A lower bound worked in full for H₂PBH⁻, (4e, 4o)

The model geometry is planar Cs, with these bond lengths in Å: B–P 1.81; B–H1 1.23; P–H2 1.42; P–H3 1.47. Angles: H2–P–B 121°, H3–P–B 142°, H1–B–P 107°. Dihedral: H2–P–B–H1 180°. H is the Coulomb Hamiltonian of 4 electrons in the 4 natural orbitals of a ¹A′ CASSCF/cc-pVDZ solution, with 10 inner orbitals (9 a′, 1 a″) kept full.

Orbitals (Cs labels; main atomic weights):
1 (a′): σ(B–H1); H1 1s 52%, B 2p 37%
2 (a″): π(B–P); P 3p 84%, B 2p 15%
3 (a″): π*(B–P); B 2p 63%, P 3p 13%, non-valence 24%
4 (a′): σ*(B–H1); H1 1s 46%, B 2p 31%

With E_pq = Σ_σ a†_pσ a_qσ, and leaving out the constant energy of the nuclei and inner orbitals, H = Σ h_pq E_pq + ½ Σ (pq|rs)(E_pq E_rs − δ_qr E_ps). The integrals below, rounded to whole millihartrees (mEh), define this finite model, whose lower bounds say nothing about the continuum. Those not related to them by permutation symmetry are zero.
h₁₁ = −1362, h₂₂ = −954, h₃₃ = −732, h₄₄ = −635, h₁₄ = −10, h₂₃ = −67
(11|11) = 592, (22|22) = 372, (33|33) = 359, (44|44) = 623, (11|22) = 239, (11|33) = 298, (11|44) = 584, (22|33) = 334, (22|44) = 244, (33|44) = 310
(12|12) = 4, (13|13) = 13, (14|14) = 141, (23|23) = 72, (24|24) = 3, (34|34) = 12
(11|14) = −51, (11|23) = 58, (12|13) = 6, (12|24) = 3, (12|34) = 5, (13|24) = 5, (13|34) = 10, (14|22) = 32, (14|23) = 14, (14|33) = 48, (14|44) = −55, (22|23) = −38, (23|33) = −3, (23|44) = 63, (24|34) = 6

Enclose its lowest singlet energy E by a trial state and a certificate short enough to check.

Energy bounds are rounded outwards (lower ones down, upper ones up), and floors on eigenvalues and the certificate's constant are rounded down. Gaps come from the printed energies.

The determinant Φ with occupations |2200⟩ has E₀ = 2h₁₁ + 2h₂₂ + (11|11) + (22|22) + 4(11|22) − 2(12|12) = −2720. These orthogonal functions have its spin:
E₄₁²Φ/2, with coupling to Φ (14|14) = 141, lies −2h₁₁ + 2h₄₄ − (11|11) + (44|44) − 4(11|22) + 4(22|44) + 2(12|12) − 2(24|24) = 1507 above it
E₃₂²Φ/2, with coupling to Φ (23|23) = 72, lies −2h₂₂ + 2h₃₃ − (22|22) + (33|33) − 4(11|22) + 4(11|33) + 2(12|12) − 2(13|13) = 649 above it
On Φ and these, H − E₀ has the lower triangle [0; 141, 1507; 72, 0, 649]. The coefficients 1, −0.09, −0.11 give E ≤ −2720 − 21.1604/1.0202 ≤ −2740.74. Full CI, which is numerically exact, gives E ≤ −2741.478, so the correlation energy E₀ − E is 21.478 mEh.

On 4 electrons, H is a sum over pairs of K = (h + h′)/3 + v, where h and h′ act on the pair's two electrons and v is their repulsion. A singlet has on average 3 singlet and 3 triplet pairs. Each costs at least K's lowest eigenvalue for its spin (the D condition). The normalized pair 11 has 2×(−1362)/3 + 592 = −316.0, and 12 has (−1362 − 954)/3 + 239 ± 4. Here are K's blocks, as rounded lower triangles, each with a floor on its eigenvalues that was proved by exact elimination.
Singlet 11, 14, 22, 23, 33, 44: [−316.0; −76.8, 59.3; 4.0, 4.2, −264.0; 8.5, 10.0, −85.3, −156.0; 13.0, 14.1, 72.0, −35.8, −129.0; 141.0, −82.5, 3.0, 8.5, 12.0, 199.7] ≥ −360.7
Singlet 12, 13, 24, 34: [−529.0; 41.7, −387.0; 31.7, 19.0, −282.7; 19.0, 54.7, 46.7, −133.7] ≥ −543.0
Triplet 12, 13, 24, 34: [−537.0; 29.7, −413.0; −25.7, −9.0, −288.7; −9.0, −34.7, 34.7, −157.7] ≥ −545.9
Triplet 14: at least −222.7
Triplet 23: −300.0
So E ≥ −3×543.0 − 3×545.9 = −3266.7, a gap of 2445% of the correlation energy.

Holes give the Q condition. The full shell has the Fock elements F₁₁ = −1362 + 592 + 2×239 − 4 + 2×298 − 13 + 2×584 − 141 = 1314, F₂₂ = −954 + 372 + 2×239 − 4 + 2×334 − 72 + 2×244 − 3 = 973, F₃₃ = −732 + 359 + 2×298 − 13 + 2×334 − 72 + 2×310 − 12 = 1414, F₄₄ = −635 + 623 + 2×584 − 141 + 2×244 − 3 + 2×310 − 12 = 2108, F₁₄ = 31 and F₂₃ = 122, and the energy tr(h + F) = 2126. Its 4 holes have −F for h and the same repulsion, and form 3 singlet and 3 triplet pairs.
Singlet 11, 14, 22, 23, 33, 44: [−284.0; −86.7, −415.7; 4.0, 4.2, −276.7; 8.5, 10.0, −111.3, −389.7; 13.0, 14.1, 72.0, −61.8, −583.7; 141.0, −92.4, 3.0, 8.5, 12.0, −782.3] ≥ −831.7
Singlet 12, 13, 24, 34: [−519.3; 23.3, −598.3; 24.7, 19.0, −780.0; 19.0, 47.7, 28.3, −852.0] ≥ −867.9
Triplet 12, 13, 24, 34: [−527.3; 11.3, −624.3; −18.7, −9.0, −786.0; −9.0, −27.7, 16.3, −876.0] ≥ −881.6
Triplet 14: at least −697.7
Triplet 23: at least −533.7
So E ≥ 2126 − 3×867.9 − 3×881.6 = −3122.5, a gap of 1774%.

Subtracting squares first does better. Let γ_pq = ⟨E_pq⟩ and Γ_pq,rs = Σ_στ ⟨a†_pσ a†_qτ a_sτ a_rσ⟩ = Γ_qp,sr = Γ_rs,pq in a real state, so that ⟨H⟩ = Σ h_pq γ_pq + ½ Σ (pr|qs) Γ_pq,rs. ‖B‖² is ⟨B†B⟩ summed over any spin components, P†_pq = a†_p↑a†_q↓ + a†_q↑a†_p↓ (one term if p = q), and σ_pq = a†_p σ a_q with Pauli's matrices.
s₁ = ‖P†₂₂ − 0.41P†₂₃ + 0.11P†₃₃‖² = 1.3483 − 1.1681γ₂₂ − 0.1802γ₃₃ + 0.9102γ₂₃ + 0.5Γ₂₂,₂₂ + 0.1681Γ₂₃,₂₃ + 0.1681Γ₂₃,₃₂ + 0.00605Γ₃₃,₃₃ − 0.82Γ₂₂,₂₃ + 0.11Γ₂₂,₃₃ − 0.0902Γ₂₃,₃₃
s₂ = ‖P†₁₁ + 0.09P†₄₄ + 0.04P†₃₃ + 0.03P†₂₂‖² = 1.0106 − γ₁₁ − 0.0009γ₂₂ − 0.0016γ₃₃ − 0.0081γ₄₄ + 0.5Γ₁₁,₁₁ + 0.00045Γ₂₂,₂₂ + 0.0008Γ₃₃,₃₃ + 0.00405Γ₄₄,₄₄ + 0.03Γ₁₁,₂₂ + 0.04Γ₁₁,₃₃ + 0.09Γ₁₁,₄₄ + 0.0012Γ₂₂,₃₃ + 0.0027Γ₂₂,₄₄ + 0.0036Γ₃₃,₄₄
s₃ = ‖P†₁₄ − 0.57P†₁₁ − 0.05P†₄₄‖² = 2.3274 − 1.3249γ₁₁ − 1.0025γ₄₄ + 1.24γ₁₄ + 0.16245Γ₁₁,₁₁ + Γ₁₄,₁₄ + Γ₁₄,₄₁ + 0.00125Γ₄₄,₄₄ − 1.14Γ₁₁,₁₄ + 0.0285Γ₁₁,₄₄ − 0.1Γ₁₄,₄₄
s₄ = ‖P†₂₂ + 0.11P†₃₃ − 0.04P†₁₁ + 0.01P†₄₄‖² = 1.0138 − 0.0016γ₁₁ − γ₂₂ − 0.0121γ₃₃ − 0.0001γ₄₄ + 0.0008Γ₁₁,₁₁ + 0.5Γ₂₂,₂₂ + 0.00605Γ₃₃,₃₃ + 0.00005Γ₄₄,₄₄ − 0.04Γ₁₁,₂₂ − 0.0044Γ₁₁,₃₃ − 0.0004Γ₁₁,₄₄ + 0.11Γ₂₂,₃₃ + 0.01Γ₂₂,₄₄ + 0.0011Γ₃₃,₄₄
s₅ = ‖E₁₄ + 0.1E₄₁ + 0.07E₂₃ + 0.04E₃₂‖² = 0.01γ₁₁ + 0.0016γ₂₂ + 0.0049γ₃₃ + γ₄₄ + 1.01Γ₁₄,₄₁ + 0.0065Γ₂₃,₃₂ + 0.2Γ₁₁,₄₄ + 0.094Γ₁₂,₄₃ + 0.148Γ₁₃,₄₂ + 0.0056Γ₂₂,₃₃
s₆ = ‖σ₂₂ − 0.33σ₁₄‖² = 3γ₂₂ + 0.3267γ₄₄ − 0.2178Γ₁₄,₁₄ − 0.1089Γ₁₄,₄₁ − 3Γ₂₂,₂₂ + 1.32Γ₁₂,₂₄ + 0.66Γ₁₂,₄₂
s₇ = ‖σ₁₄ − 0.09σ₄₁ − 0.02σ₃₂‖² = 0.0243γ₁₁ + 0.0012γ₂₂ + 3γ₄₄ − 2.0162Γ₁₄,₁₄ − 1.0081Γ₁₄,₄₁ − 0.0008Γ₂₃,₂₃ − 0.0004Γ₂₃,₃₂ + 0.54Γ₁₁,₄₄ + 0.08Γ₁₂,₃₄ + 0.04Γ₁₂,₄₃ − 0.0072Γ₁₃,₂₄ − 0.0036Γ₁₃,₄₂
s₈ = ‖P†₂₃ + 0.31P†₁₁‖² = 2.0961 − 0.0961γ₁₁ − γ₂₂ − γ₃₃ + 0.04805Γ₁₁,₁₁ + Γ₂₃,₂₃ + Γ₂₃,₃₂ + 0.62Γ₁₁,₂₃
s₉ = ‖E₁₃ + 0.92E₁₂‖² = 0.8464γ₂₂ + γ₃₃ + 1.84γ₂₃ + 0.8464Γ₁₂,₂₁ + Γ₁₃,₃₁ + 1.84Γ₁₂,₃₁
s₁₀ = ‖E₂₃ + 0.11E₃₂ − 0.08E₁₄ + 0.02E₄₁‖² = 0.0004γ₁₁ + 0.0121γ₂₂ + γ₃₃ + 0.0064γ₄₄ + 0.0068Γ₁₄,₄₁ + 1.0121Γ₂₃,₃₂ − 0.0032Γ₁₁,₄₄ + 0.0224Γ₁₂,₄₃ − 0.1556Γ₁₃,₄₂ + 0.22Γ₂₂,₃₃

In ⟨H⟩ − 218s₁ − 182s₂ − 130s₃ − 60s₄ − 212s₅ − 3.7s₆ − 98.7s₇ − 20.8s₈ − 5.6s₉ − 89s₁₀, these coefficients change:
constant: −1.3483×218 − 1.0106×182 − 2.3274×130 − 1.0138×60 − 2.0961×20.8 ≥ −884.85
γ₁₁: −1362 + 182 + 1.3249×130 + 0.0016×60 − 0.01×212 − 0.0243×98.7 + 0.0961×20.8 − 0.0004×89 ≈ −1010.22
γ₂₂: −954 + 1.1681×218 + 0.0009×182 + 60 − 0.0016×212 − 3×3.7 − 0.0012×98.7 + 20.8 − 0.8464×5.6 − 0.0121×89 ≈ −635.76
γ₃₃: −732 + 0.1802×218 + 0.0016×182 + 0.0121×60 − 0.0049×212 + 20.8 − 5.6 − 89 ≈ −766.54
γ₄₄: −635 + 0.0081×182 + 1.0025×130 + 0.0001×60 − 212 − 0.3267×3.7 − 3×98.7 − 0.0064×89 ≈ −1013.07
γ₁₄: −20 − 1.24×130 = −181.2
γ₂₃: −134 − 0.9102×218 − 1.84×5.6 ≈ −342.73
Γ₁₁,₁₁: 296 − 0.5×182 − 0.16245×130 − 0.0008×60 − 0.04805×20.8 ≈ 182.83
Γ₁₂,₂₁: 4 − 0.8464×5.6 ≈ −0.74
Γ₁₃,₃₁: 13 − 5.6 = 7.4
Γ₁₄,₁₄: 584 − 130 + 0.2178×3.7 + 2.0162×98.7 ≈ 653.8
Γ₁₄,₄₁: 141 − 130 − 1.01×212 + 0.1089×3.7 + 1.0081×98.7 − 0.0068×89 ≈ −103.82
Γ₂₂,₂₂: 186 − 0.5×218 − 0.00045×182 − 0.5×60 + 3×3.7 ≈ 58.02
Γ₂₃,₂₃: 334 − 0.1681×218 + 0.0008×98.7 − 20.8 ≈ 276.63
Γ₂₃,₃₂: 72 − 0.1681×218 − 0.0065×212 + 0.0004×98.7 − 20.8 − 1.0121×89 ≈ −76.86
Γ₃₃,₃₃: 179.5 − 0.00605×218 − 0.0008×182 − 0.00605×60 ≈ 177.67
Γ₄₄,₄₄: 311.5 − 0.00405×182 − 0.00125×130 − 0.00005×60 ≈ 310.6
Γ₁₁,₁₄: −102 + 1.14×130 = 46.2
Γ₁₁,₂₂: 4 − 0.03×182 + 0.04×60 = 0.94
Γ₁₁,₂₃: 12 − 0.62×20.8 ≈ −0.9
Γ₁₁,₃₃: 13 − 0.04×182 + 0.0044×60 ≈ 5.98
Γ₁₁,₄₄: 141 − 0.09×182 − 0.0285×130 + 0.0004×60 − 0.2×212 − 0.54×98.7 + 0.0032×89 ≈ 25.53
Γ₁₂,₂₄: 6 − 1.32×3.7 ≈ 1.12
Γ₁₂,₃₁: 12 − 1.84×5.6 ≈ 1.7
Γ₁₂,₃₄: 10 − 0.08×98.7 ≈ 2.1
Γ₁₂,₄₂: 64 − 0.66×3.7 ≈ 61.56
Γ₁₂,₄₃: 28 − 0.094×212 − 0.04×98.7 − 0.0224×89 ≈ 2.13
Γ₁₃,₂₄: 10 + 0.0072×98.7 ≈ 10.71
Γ₁₃,₄₂: 28 − 0.148×212 + 0.0036×98.7 + 0.1556×89 ≈ 10.83
Γ₁₄,₄₄: −110 + 0.1×130 = −97
Γ₂₂,₂₃: −76 + 0.82×218 = 102.76
Γ₂₂,₃₃: 72 − 0.11×218 − 0.0012×182 − 0.11×60 − 0.0056×212 − 0.22×89 ≈ 20.43
Γ₂₂,₄₄: 3 − 0.0027×182 − 0.01×60 ≈ 1.91
Γ₂₃,₃₃: −6 + 0.0902×218 ≈ 13.66
Γ₃₃,₄₄: 12 − 0.0036×182 − 0.0011×60 ≈ 11.28
Sharing each, unrounded, among its equal moments gives new integrals, and a new K.
Singlet 11, 14, 22, 23, 33, 44: [−307.81; −10.04, −124.45; 0.94, 4.24, −307.81; −0.63, 10.00, −8.12, −267.66; 5.98, 14.14, 20.43, −71.12, −155.68; 25.53, −111.30, 1.91, 8.49, 11.28, −54.19] ≥ −310.67
Singlet 12, 13, 24, 34: [−310.40; 1.73, −286.85; 1.14, 10.77, −302.61; 2.12, 27.80, 11.88, −271.20] ≥ −310.58
Triplet 12, 13, 24, 34: [−308.92; 0.03, −301.65; −0.02, −0.06, −308.61; −0.01, −7.80, −0.12, −295.20] ≥ −308.93
Triplet 14: at least 83.19
Triplet 23: at least −113.94
So E ≥ −884.85 − 3×310.67 − 3×308.93 = −2743.65, a gap of 10%, and with the short trial state −2743.65 ≤ E ≤ −2740.74.

What each square buys, with the weights optimized afresh each time:
square | E ≥ with those up to it | E ≥ with all but it
s₁ | −2962 | −2824.7
s₂ | −2859.7 | −2793.2
s₃ | −2770.7 | −2797.6
s₄ | −2763.3 | −2755.0
s₅ | −2757.3 | −2752.2
s₆ | −2755.3 | −2746.5
s₇ | −2749.2 | −2751.8
s₈ | −2747.9 | −2746.3
s₉ | −2745.9 | −2747.7
s₁₀ | −2743.5 | −2745.9

A semidefinite program over all squares of aa, a†a† and a†a (DQG) certifies −2742.025 (a gap of 2.5%, in 0.08 s). Adding T1 and T2′, the sums of two squares of cubic operators whose three-electron terms cancel, gives −2741.479 (within 0.002 mEh).